Two fermions and an impurity in a one-dimensional trap

Two identical fermions A of mass 6 and an atom B of mass 1 move on a continuous line, each in a harmonic trap with ħ = ω = 1. Pairs repel by gδ(x − x′), with g(AB) = 5. E is the second level of odd parity of the internal motion, without the centre of mass's ½.

Bounds are rounded outwards (lower ones down, upper ones up). Gaps come from the printed numbers.

In mass-scaled coordinates this is a plane oscillator, where a pair of reduced mass μ makes a δ line of strength γ = g√μ: 5√(6/7) = 4.6291 for AB. Each ordering fills a wedge of angle φ, with cos²φ = 3 × (6/7)/6² = 1/14 (74.50°) for AAB and cos²φ = (6/7) × (6/7)/1² = 36/49 (31.00°) for ABA. Free levels are 2, 4, 4, 6, 6, 6, 8, 8, …, and hard cores on all three pairs give 3 + 180°/74.50° in AAB, so 4 ≤ E ≤ 5.417.

In the free states with (2, 1) and (0, 3) quanta along and across AA, √π V = 2 × 4.6291 × [[0.3008, 0.1518], [0.1518, 0.8078]] ≈ [[2.785, 1.405], [1.405, 7.479]], with eigenvalues 2.397 and 7.867, so first order estimates 4 + 2.397/√π = 5.352.

Weinstein weakens each line by letting it act on only n Hermite modes. With G their free resolvent, each negative eigenvalue of 1/γ + G(ε) is a level lifted above ε. One mode for each line lifts this level by less than 0.01.

Rayleigh–Ritz with polynomials in each wedge's polar coordinates gives upper bounds. Gaps are relative to the shift from 4, about 1.18.
n | trial functions | lower | upper | gap | time
1 | hard cores | 4.00 | 5.42 | 120% | 50 ms
2 | hard cores | 5.15 | 5.42 | 23% | 60 ms
4 | 40 | 5.1791 | 5.1804 | 0.11% | 80 ms
8 | 84 | 5.18007 | 5.18021 | 0.012% | 0.12 s
16 | 180 | 5.180184 | 5.180204 | 0.0017% | 0.29 s
32 | 288 | 5.1801998 | 5.1802031 | 0.00028% | 0.76 s
So 5.1801998 ≤ E ≤ 5.1802031.

The same methods enclose the other low levels of this symmetry.
level | free | bounds (lower at n = 8) | all cores hard
lowest | 2 | [3.246907, 3.246942] | 1 + 180°/74.50° ≈ 3.416 in AAB
third | 4 | [5.415869, 5.415888] | 1 + 360°/74.50° ≈ 5.832 in AAB
fourth | 6 | [6.177306, 6.177307] | 1 + 180°/31.00° ≈ 6.806 in ABA
fifth | 6 | [7.11834, 7.11864] | 5 + 180°/74.50° ≈ 7.416 in AAB
sixth | 6 | [7.37486, 7.37498] | 3 + 360°/74.50° ≈ 7.832 in AAB

Scaling all couplings:
g(AB) | lower at n = 16 | upper
0.5 | 4.1508530 | 4.1508532
2.5 | 4.8186670 | 4.8186726
10 | 5.312063 | 5.312087
50 | 5.396901 | 5.396927